A Delsarte–Yudin test of the harmonic frame {0, 1, 3, 12, 17, 21} modulo 24 as a ground state of 1/r³ on ℂP⁵

N = 24 pure states of a system with 6 levels act as classical particles. Unit vectors x and y have the distance r = √(1 − |⟨x,y⟩|²). The energy E sums 1/r³ over all 276 pairs, and E₀ is its minimum. The candidate is the states with amplitudes ω^(ja)/√6, where ω = exp(2πi/24), a runs over 0, 1, 3, 12, 17, 21, and j = 0, …, 23.

Bounds are rounded outwards (lower ones down, upper ones up). Unlike other decimals, differences from a bound (also as percentages) use its printed value, and shares of the slack are rounded so that they add up.

Among the a, the differences 1, 2, …, 12 modulo 24 occur 1, 1, 2, 2, 1, 1, 1, 1, 2, 1, 1, 2 times. So |Σ ω^(ja)|² = 5, 5, 2, 1, 5, 8, 5, 9, 2, 5, 5, 4 for j = 1, …, 12, and dividing by 36 gives the squared overlaps.

With t = |⟨x,y⟩|², a pair has f(t) = 1/(1 − t)^(3/2). The zonal polynomials of ℂP⁵ are P₁ = (6t − 1)/5, P₂ = (28t² − 14t + 1)/15, P₃ = (120t³ − 108t² + 24t − 1)/35, … Decimals are calculated from unrounded values, and then rounded.
t | partners n | f | P₁ | P₂ | P₃
1/36 | 2 | 1.04316 | −1/6 | 41/972 | −23/1944
1/18 | 4 | 1.08952 | −2/15 | 5/243 | 1/1701
1/9 | 1 | 1.19324 | −1/15 | −17/1215 | 121/8505
5/36 | 12 | 1.25144 | −1/30 | −131/4860 | 1111/68040
2/9 | 2 | 1.45786 | 1/15 | −59/1215 | 11/1215
1/4 | 2 | 1.5396 | 1/10 | −1/20 | 1/280
So E/N = ½ Σ n f = 14.3249. The candidate's structure factors S_k = 1 + Σ n P_k are S₁ = 0, S₂ = 256/405, S₃ = 3442/2835, so it's a 1-design. Any configuration's S_k are sums of squares, and for h = Σ c_k P_k,
2E/N = 24c₀ − h(1) + Σ n (f − h) + Σ_(k≥1) c_k S_k.
A bound needs h ≤ f and c₁, c₂, … ≥ 0.

With S₁ = 0 the 23 partners have the mean t = 3/23, so Jensen's inequality suggests a tangent there. At t = 3/23, f = 1.23324 and f′ = 2.12733, so the tangent is h = 1.31031 + 1.77278 P₁. The slack f − h = (t − 3/23)² f⁽²⁾(ξ)/2 is nonnegative, like every derivative of f. Hence E₀/N ≥ (24c₀ − h(1))/2 ≈ (24 × 1.31031 − 3.08309)/2, and
14.182 ≤ E₀/N ≤ 14.325.

These bounds differ by 0.143, which is 6.8% of the 2.10 saved over random positions. Of the slack, 19.8% comes from t = 1/36, 21.8% from t = 1/18, 0.4% from t = 1/9, 0.9% from t = 5/36, 20.6% from t = 2/9 and 36.5% from t = 1/4. The candidate is not a ground state: numerical descent reaches a verified E/N ≤ 14.188, which is below the candidate's E/N by 0.137, or 96% of the gap. So 14.182 ≤ E₀/N ≤ 14.188.